Extinction rate of two strains with mutation

Each site of an infinite chain is empty (0) or holds a particle (of strain A or B). Strings of adjacent sites change as follows:
A → 0 at rate 1
B → 0 at rate 2
A → B at rate 1.5
B → A at rate 1
A0 → AA and 0A → AA at rate 0.5 each
B0 → BB and 0B → BB at rate 0.75 each
AB → AA and BA → AA at rate 0.5 each
Bound the gap α above the empty state: the supremum of the rates at which the mean particle number decays exponentially from every finite start.

Bounds are rounded outwards (lower ones down, upper ones up). Percentages come from the printed bounds.

Let [w] count the occurrences of a pattern w, with * for any site, and let a prime denote the expected rate of change. Empty sites can be eliminated, as in [A0] = [A] − [AA] − [AB]. Then
[A]′ = −1.5[A] + [B] − [AA]
[B]′ = 1.5[A] − 1.5[B] − 1.25[AB] − 1.25[BA] − 1.5[BB]
[AA]′ = [A] − 6[AA] + [AB] + [BA] + [A*A] − [AAA]
[AB]′ = 1.5[AA] − 6[AB] + [BB] + 1.25[A*B] − 1.25[AAB] − 0.5[ABA] − 0.75[ABB]
[BA]′ = 1.5[AA] − 6[BA] + [BB] − 0.5[ABA] + 1.25[B*A] − 1.25[BAA] − 0.75[BBA]
[BB]′ = 1.5[B] + 0.75[AB] + 0.75[BA] − 7.5[BB] − 0.5[ABB] + 1.5[B*B] − 1.5[BAB] − 0.5[BBA] − 1.5[BBB]

Lower bounds. These equations need not close. It is enough to find a combination F, at least a multiple of the particle number, with F′ ≤ −γF in every finite configuration; then α ≥ γ.
- F = 50[A] + 41[B] has F′ = −13.5[A] − 11.5[B] − 50[AA] − 51.25[AB] − 51.25[BA] − 61.5[BB]. On the configurations A, B, AA, AB, BA, BB, −F′/F is 0.27, 0.28, 0.77, 0.84, 0.84, 1.03. In general −F′ − 0.27F = 0.43[B] + 50[AA] + 51.25[AB] + 51.25[BA] + 61.5[BB] ≥ 0, so α ≥ 0.27.
- F = 100[A] + 77[B] − 35[AA] − 28[AB] − 28[BA] − 25[BB] = 65[A] + 52[B] + 28[0A] + 25[0B] + 7[A0] + 4[AB] has F′ = −69.5[A] − 53[B] + 26[AA] + 18[AB] + 18[BA] + 16[BB] − 35[A*A] − 35[A*B] + 35[AAA] + 35[AAB] + 28[ABA] + 33.5[ABB] − 35[B*A] − 37.5[B*B] + 35[BAA] + 37.5[BAB] + 33.5[BBA] + 37.5[BBB]. On the configurations A, B, AA, AB, BA, BB, −F′/F is 0.70, 0.69, 0.68, 0.70, 0.70, 0.70. In general −F′ − 0.66F = 0.6[A] + 2.18[B] + 2.9[A0] + 3.38[AB] + 0.48[BA] + 0.5[BB] + 35[A0A] + 35[A0B] + 7[ABA] + 1.5[ABB] + 35[B0A] + 37.5[B0B] + 1.5[BBA] ≥ 0, so α ≥ 0.66.

Upper bounds. Ending the process once its particles span more than 2 sites only speeds the decay. The shapes A, B, AA, AB, BA, BB then have the generator G = [[−3.5,1.5,1,0,0,0], [1,−4.5,0,0,0,1.5], [2,0,−6,1.5,1.5,0], [2,1,1.5,−7.25,0,1.5], [2,1,1.5,0,−7.25,1.5], [0,4,0,1,1,−7.5]]. The vector f = (33, 23, 34, 30, 30, 25) has −Gf = (47, 33, 48, 40, 40, 35.5) ≤ 1.44f, so α ≤ 1.44. Widths 1, 2, 3, 5, 7 with f optimized give 2.68, 1.42, 1.02, 0.783, 0.733 (the last in 2 s).

An F with F′ ≥ −γF likewise gives α ≤ γ. Linear programs over the patterns up to each length, verified in integers, give:
length | α ≥ | α ≤ | seconds
1 | 0.275 | 1.50 | 0.2
2 | 0.693 | 0.928 | 0.2
3 | 0.714 | 0.801 | 0.3
4 | 0.717 | 0.755 | 0.9
5 | 0.717 | 0.735 | 11

So 0.717 ≤ α ≤ 0.733, a width of 2.2% of the upper bound. Counts of single sites reach 38% of the upper bound.